H in a magnetic field of 1 and in a tube of radius 4, odd in z: from a local energy fitted at a few configurations to a proof

An electron moves at distance r from a charge 1 fixed at the origin, and at distance ρ from the z axis. A magnetic field of strength 1 is parallel to z. In the symmetric gauge, and with spin left out, it adds 1²/8 times the squared distance from the axis. A hard wall confines it to ρ ≤ 4. E is the lowest level with angular momentum 0 about the z axis that is odd in z. In atomic units
  H = −∇²/2 + V, with V = ρ²/8 − 1/r.
A large variational calculation gives E ≈ 0.241441 (computed). The task is to prove a lower bound without a basis set.

The configurations are 0 ≤ ρ ≤ r with ρ ≤ 4. The lowest state is unique and has no nodes beyond those that its symmetry forces, so it is χ times a function of r and ρ, where χ = z. As ∇²χ = 0, ∇²(χf) = χΔf, where Δf = ∇²f + 2∇χ·∇f/χ. Then
  |∇r|² = 1, |∇ρ|² = 1, ∇r·∇ρ = ρ/r, Δr = 4/r, Δρ = 1/ρ.

The local energy of φ = χ exp(−S) is
  W = Hφ/φ = V + ΔS/2 − |∇S|²/2.
For any state ψ of this form, integration by parts gives ⟨ψ|H − W|ψ⟩ = ∫|∇ψ − ψ∇φ/φ|²/2 ≥ 0, so E ≥ inf W (Barta's inequality). Here S must be finite inside the region. It may have cusps, but no kink across a surface, which would add a delta function to W. It is easy to choose the coefficients that maximize the lowest W on a sample of configurations, but that proves nothing, since the optimum tends to push W down wherever it is not sampled. So minimize W numerically to find a counterexample, a simple configuration where W is lower, add it to the sample, and optimize again. The coefficients are rounded one at a time, optimizing the rest again. Rounding can lower W a little. The final bound is a round number just below inf W, and its gap to E comes from the printed numbers. Where W can diverge, the constraint is that its leading coefficient is not negative. Limits are for ε → 0⁺.

Take S = αr + β ln(16 − ρ²) + γrρ²/(1 + r) + δρ⁴/(10 + r²), for which
  ∂S/∂r = α + γρ²/(1 + r) − γrρ²/(1 + r)² − 2δrρ⁴/(10 + r²)²,
  ∂S/∂ρ = 2γrρ/(1 + r) + 4δρ³/(10 + r²) − 2βρ/(16 − ρ²),
  ΔS = 4α/r + 4γr/(1 + r) + 8γρ²/(r(1 + r)) − 10γρ²/(1 + r)² + 2γrρ²/(1 + r)³ + 16δρ²/(10 + r²) − 26δρ⁴/(10 + r²)² + 8δr²ρ⁴/(10 + r²)³ − 4β/(16 − ρ²) − 4βρ²/(16 − ρ²)².
The last two terms of S were picked by scanning about 50 simple ones, with constants sized from the variational wave function. That scan already optimized S over all configurations, and proved E ≥ 0.2245 with
  S = 0.597r − 0.1 ln(16 − ρ²) + 0.22rρ²/(1 + r) − 0.02ρ⁴/(10 + r²).
Here the coefficients are found again from a sample, and the known optimum's gap to E sets how finely to round, and when to stop.

Begin with a sample of typical configurations, drawn at random from the variational wave function and moved to the nearest points of a coarse grid:
  r = 2, ρ = 1 (at 30° to the axis): W ≈ −0.375 + α − 0.14222β + 1.5185γ + 0.51093δ − (0.70711α − 0.04714β + 0.54997γ + 0.086585δ)² − (0.08165β − 0.8165γ − 0.17496δ)²
  r = 3, ρ = 2 (at 42° to the axis): W ≈ 0.16667 + 0.66667α − 0.22222β + 1.7708γ + 1.192δ − (0.70711α − 0.15713β + 1.591γ + 0.6059δ)² − (0.17568β − 1.5811γ − 0.88766δ)²
  r = 2.4, ρ = 2 (at 56° to the axis): W ≈ 0.083333 + 0.83333α − 0.22222β + 1.8867γ + 1.2872δ − (0.70711α − 0.19642β + 1.9085γ + 0.97782δ)² − (0.13029β − 1.1036γ − 0.79364δ)²
  r = 4, ρ = 2 (at 30° to the axis): W ≈ 0.25 + 0.5α − 0.22222β + 1.728γ + 0.98134δ − (0.70711α − 0.11785β + 1.2445γ + 0.30125δ)² − (0.20412β − 1.9596γ − 0.75369δ)²
  r = 4.4, ρ = 0.4 (at 5° to the axis): W ≈ −0.2073 + 0.4545α − 0.1275β + 1.634γ + 0.04329δ − (0.7071α − 0.003247β + 0.04578γ + 0.0003757δ)² − (0.03556β − 0.459γ − 0.00614δ)²

Round 1. The best coefficients for the sample are about δ = −0.023, γ = 0.22, β = −0.054 and α = 0.617, and the lowest W in it is then 0.2284.
A counterexample is r = 3, ρ = 1 (at 19° to the axis), where
  W ≈ −0.20833 + 0.66667α − 0.14222β + 1.5677γ + 0.39029δ − (0.70711α − 0.031427β + 0.39775γ + 0.037869δ)² − (0.088889β − γ − 0.14035δ)².
With these coefficients that is 0.2223. Add it to the sample.

Round 2. The best coefficients for the sample are about δ = −0.035, γ = 0.17, β = −0.68 and α = 0.603, and the lowest W in it is then 0.2281.
A counterexample is r = 3.8, ρ = 3.8 (perpendicular to the axis), where
  W ≈ 1.5418 + 0.52632α − 13.149β + 2.1125γ + 1.0136δ − (0.70711α − 3.4449β + 4.6976γ + 4.4743δ)².
With these coefficients that is −0.510. Add it to the sample.

Round 3. The best coefficients for the sample are about δ = −0.025, γ = 0.18, β = −0.537 and α = 0.598, and the lowest W in it is then 0.2282.
A counterexample is r = 3.7, ρ = 3.7 (perpendicular to the axis), where
  W ≈ 1.441 + 0.54054α − 5.9969β + 2.1126γ + 1.0537δ − (0.70711α − 2.2652β + 4.5575γ + 4.3002δ)².
With these coefficients that is −0.194. Add it to the sample.

Round 4. The best coefficients for the sample are about δ = −0.0068, γ = 0.21, β = −0.15 and α = 0.59, and the lowest W in it is then 0.2277.
A counterexample is r = 3.5, ρ = 3.5 (perpendicular to the axis), where
  W ≈ 1.24554 + 0.571429α − 2.27556β + 2.11248γ + 1.1315δ − (0.707107α − 1.31993β + 4.27756γ + 3.94992δ)².
With these coefficients that is 0.1499. Add it to the sample.

Round 5. The best coefficients for the sample are about δ = −0.0065, γ = 0.224, β = 0.002 and α = 0.59, and the lowest W in it is then 0.2273.
A counterexample is r = 4, ρ = 4 − ε (at the wall, perpendicular to the axis), where
  ε²W → −β²/2 − β/2.
With these coefficients that is −0.0010, so W → −∞. Add it to the sample.

Round 6. The best coefficients for the sample are about δ = −0.0067, γ = 0.224, β = 0 and α = 0.59, and the lowest W in it is then 0.2273.
A counterexample is r = 3, ρ = 3 (perpendicular to the axis), where
  W ≈ 0.79167 + 0.66667α − 0.65306β + 2.1094γ + 1.2977δ − (0.70711α − 0.60609β + 3.5797γ + 3.0674δ)².
With these coefficients that is 0.2124. Add it to the sample.

Round 7. The best coefficients for the sample are about δ = −0.02, γ = 0.22, β = −0.093 and α = 0.596, and the lowest W in it is then 0.2272.
A counterexample is r = 2, ρ = 0 (along the axis), where
  W = −α²/2 + α − β/8 + 4γ/3 − 1/2.
With these coefficients that is 0.2234. Add it to the sample.

Round 8. The best coefficients for the sample are about δ = −0.026, γ = 0.211, β = −0.21 and α = 0.6, and the lowest W in it is then 0.2270.
A counterexample is r = 2.5, ρ = 1.4 (at 34° to the axis), where
  W ≈ −0.155 + 0.8α − 0.1623β + 1.639γ + 0.7982δ − (0.7071α − 0.07897β + 0.9051γ + 0.216δ)² − (0.1168β − 1.172γ − 0.3957δ)².
With these coefficients that is 0.2236. Add it to the sample.

Round 9. The best coefficients for the sample are about δ = −0.022, γ = 0.22, β = −0.13 and α = 0.59, and the lowest W in it is then 0.2245.
No configuration is much lower now. With S = 0.59r − 0.13 ln(16 − ρ²) + 0.22rρ²/(1 + r) − 0.022ρ⁴/(10 + r²), the inequality W ≥ 0.2235, with its denominators cleared, was verified rigorously for all configurations by Bernstein subdivision. That proves E ≥ 0.2235, which leaves a gap of 0.018 to the computed E. This bound is worse than the 0.2245 that the scan had already proved. Without rounding, the lowest W in the sample could reach 0.2249 (computed). So no coefficients can give more than about that, and the rest of the gap needs more terms.